The lowest level of charges 10 and 1 in a plane at R = 0.1, by local energies

In atomic units and in the 2D continuum, one electron has h = −∇²/2 − 10/r₁ − 1/r₂, with the two centres fixed 0.1 apart. Bound its lowest energy E.

Final and intermediate bounds are rounded outwards (lower ones down, upper ones up), with their coefficients and those of P rounded in the safe direction. Gaps come from the printed bounds.

1. The united atom. Giving the centres 10/11 and 1/11 of the kinetic energy makes h an average of two atoms of charge 11, whose lowest level here has n = 1/2: E ≥ −11²/(1/2) = −242.

2. Separation. Put ξ = (r₁ + r₂)/0.1, η = (r₂ − r₁)/0.1, x = (1 − η)/2 and ψ = (ξ + c)^σ·e^(βη − pξ)P(x), with σ = 1.1/(2p) − 1/2. Then hψ/ψ + 2p²/0.1² = (GP/P − f)/(2r₁r₂), where y = 1/(ξ + c),
f = σ[2pc + σ − 2(p(c² − 1) + c(σ − 1/2))y + (σ − 1)(c² − 1)y²] and GP = x(1 − x)(4(p² − β²)P + 4βP′ − P″) + (1 − 2x)((β − 0.9)P − (1/2)P′).
By Barta's inequality, P > 0 and GP ≥ P·max f prove that h is at least −2p²/R², with R the distance between the centres. P comes from the power series, and a polynomial is nonnegative on [0, 1] if its coefficients' running sums are.
At p = 1.034, σ = 1.1/2.068 − 1/2 ≈ 0.031915, and c = 1.2 gives f ≤ 0.0803 + 0.0069y − 0.0135y² ≤ 0.0812 for 0 < y ≤ 1/2.2.
With β = 0.7, P = 1 − 0.563x + 0.245x² has GP − 0.0812P = 0.0003 + 0.0005396x + 0.013422688x² + 0.597832192x³ − 0.56757288x⁴, with running sums 0.0003, 0.0008396, 0.014262288, 0.61209448, 0.0445216.
So E ≥ −2·1.034²/0.1² ≥ −213.832.
At p = 1.028, σ = 1.1/2.056 − 1/2 ≈ 0.035019, and c = 1.17 gives f ≤ 0.08547 + 0.01155y − 0.01246y² ≤ 0.08815 for 0 < y ≤ 1/2.17.
With β = 0.6, P = 1 − 0.7763x + 0.3496x² − 0.0817x³ + 0.027x⁴ has GP − 0.08815P = 0.000236845x + 0.0000830832x² − 0.0001117226x³ + 0.0178481932x⁴ + 0.0599616832x⁵ − 0.075252672x⁶, with running sums 0, 0.000236845, 0.0003199282, 0.0002082056, 0.0180563988, 0.078018082, 0.00276541.
So E ≥ −2·1.028²/0.1² ≥ −211.357.

3. The reverse inequality. If GP ≤ fP everywhere, ψ is a trial state with energy at most −2p²/0.1². With c = 1.17, p = 1.0255 gives f ≥ 0.088484 + 0.011928y − 0.012914y² ≥ 0.08848.
With β = 0.7, P = 1 − 0.57696x + 0.20687x² − 0.03091x³ + 0.01117x⁴ + 0.00061x⁵ has GP − 0.08848P = −0.0000155792x + 0.00000322944x² − 0.00006782137x³ − 0.00004010738x⁴ − 0.00248500272x⁵ − 0.03202010656x⁶ − 0.00137042661x⁷, with running sums 0, −0.0000155792, −0.00001234976, −0.00008017113, −0.00012027851, −0.00260528123, −0.03462538779, −0.0359958144.
So E ≤ −2·1.0255²/0.1² ≤ −210.330.

Result: −211.357 ≤ E ≤ −210.330. Relative to the trial state's total binding, 210.330, the gaps are 15.1% (united atom), 1.7% (P of degree 2) and 0.49% (P of degree 4). Numerical separation gives −211.171 (uncertified), 0.186 above the lower bound and 0.841 below the upper. At p = 1.028, the best functions of ξ and η would have max f ≈ 0.088094 and min GP/P ≈ 0.088982 (uncertified), where the proof has 0.08815 for both.
With the centres' own energy 10/0.1, the total lies between −111.357 and −110.33, at least 88.643 above the separated limit −200.

Second case. One electron has h = −∇²/2 − 10/r₁ − 1/r₂, with the two centres fixed 0.15 apart.

1. The united atom. As in the last case.

2. Separation. Put ξ = (r₁ + r₂)/0.15, η = (r₂ − r₁)/0.15, x = (1 − η)/2 and ψ = (ξ + c)^σ·e^(βη − pξ)P(x), with σ = 1.65/(2p) − 1/2. Then hψ/ψ + 2p²/0.15² = (GP/P − f)/(2r₁r₂), where y = 1/(ξ + c),
f = σ[2pc + σ − 2(p(c² − 1) + c(σ − 1/2))y + (σ − 1)(c² − 1)y²] and GP = x(1 − x)(4(p² − β²)P + 4βP′ − P″) + (1 − 2x)((β − 1.35)P − (1/2)P′).
At p = 1.536, σ = 1.65/3.072 − 1/2 ≈ 0.037109, and c = 1.1 gives f ≤ 0.1268 + 0.0139y − 0.0075y² ≤ 0.1318 for 0 < y ≤ 1/2.1.
With β = 1.2, P = 1 − 0.564x + 0.288x² has GP − 0.1318P = 0.0002 + 0.0009192x + 0.622525824x² + 0.454560768x³ − 1.059028992x⁴, with running sums 0.0002, 0.0011192, 0.623645024, 1.078205792, 0.0191768.
So E ≥ −2·1.536²/0.15² ≥ −209.716.
At p = 1.527, σ = 1.65/3.054 − 1/2 ≈ 0.040275, and c = 1.12 gives f ≤ 0.13939 + 0.01019y − 0.00983y² ≤ 0.14201 for 0 < y ≤ 1/2.12.
With β = 1, P = 1 − 0.9841x + 0.5302x² − 0.1627x³ + 0.0614x⁴ has GP − 0.14201P = 0.00004 + 0.000003041x + 0.0001822624x² − 0.0001610742x³ + 0.0820804896x⁴ + 0.2543418756x⁵ − 0.3270726424x⁶, with running sums 0.00004, 0.000043041, 0.0002253034, 0.0000642292, 0.0821447188, 0.3364865944, 0.009413952.
So E ≥ −2·1.527²/0.15² ≥ −207.265.

3. The reverse inequality. If GP ≤ fP everywhere, ψ is a trial state with energy at most −2p²/0.15². With c = 1.12, p = 1.5246 gives f ≥ 0.142139 + 0.010370y − 0.010033y² ≥ 0.14213.
With β = 1.1, P = 1 − 0.7842x + 0.3435x² − 0.0843x³ + 0.0241x⁴ − 0.0016x⁵ has GP − 0.14213P = −0.00003 − 0.000051014x − 0.000553400888x² + 0.000005354728x³ − 0.000050442792x⁴ − 0.003476514624x⁵ − 0.080160850448x⁶ + 0.007132193024x⁷, with running sums −0.00003, −0.000081014, −0.000634414888, −0.00062906016, −0.000679502952, −0.004156017576, −0.084316868024, −0.077184675.
So E ≤ −2·1.5246²/0.15² ≤ −206.613.

Result: −207.265 ≤ E ≤ −206.613. Relative to the trial state's total binding, 206.613, the gaps are 17.1% (united atom), 1.5% (P of degree 2) and 0.32% (P of degree 4). Numerical separation gives −207.081 (uncertified). At p = 1.527, the best functions of ξ and η would have max f ≈ 0.141951 and min GP/P ≈ 0.143307 (uncertified), where the proof has 0.14201 for both.
With the centres' own energy 10/0.15, the total lies between −140.599 and −139.946, at least 59.401 above the separated limit −200.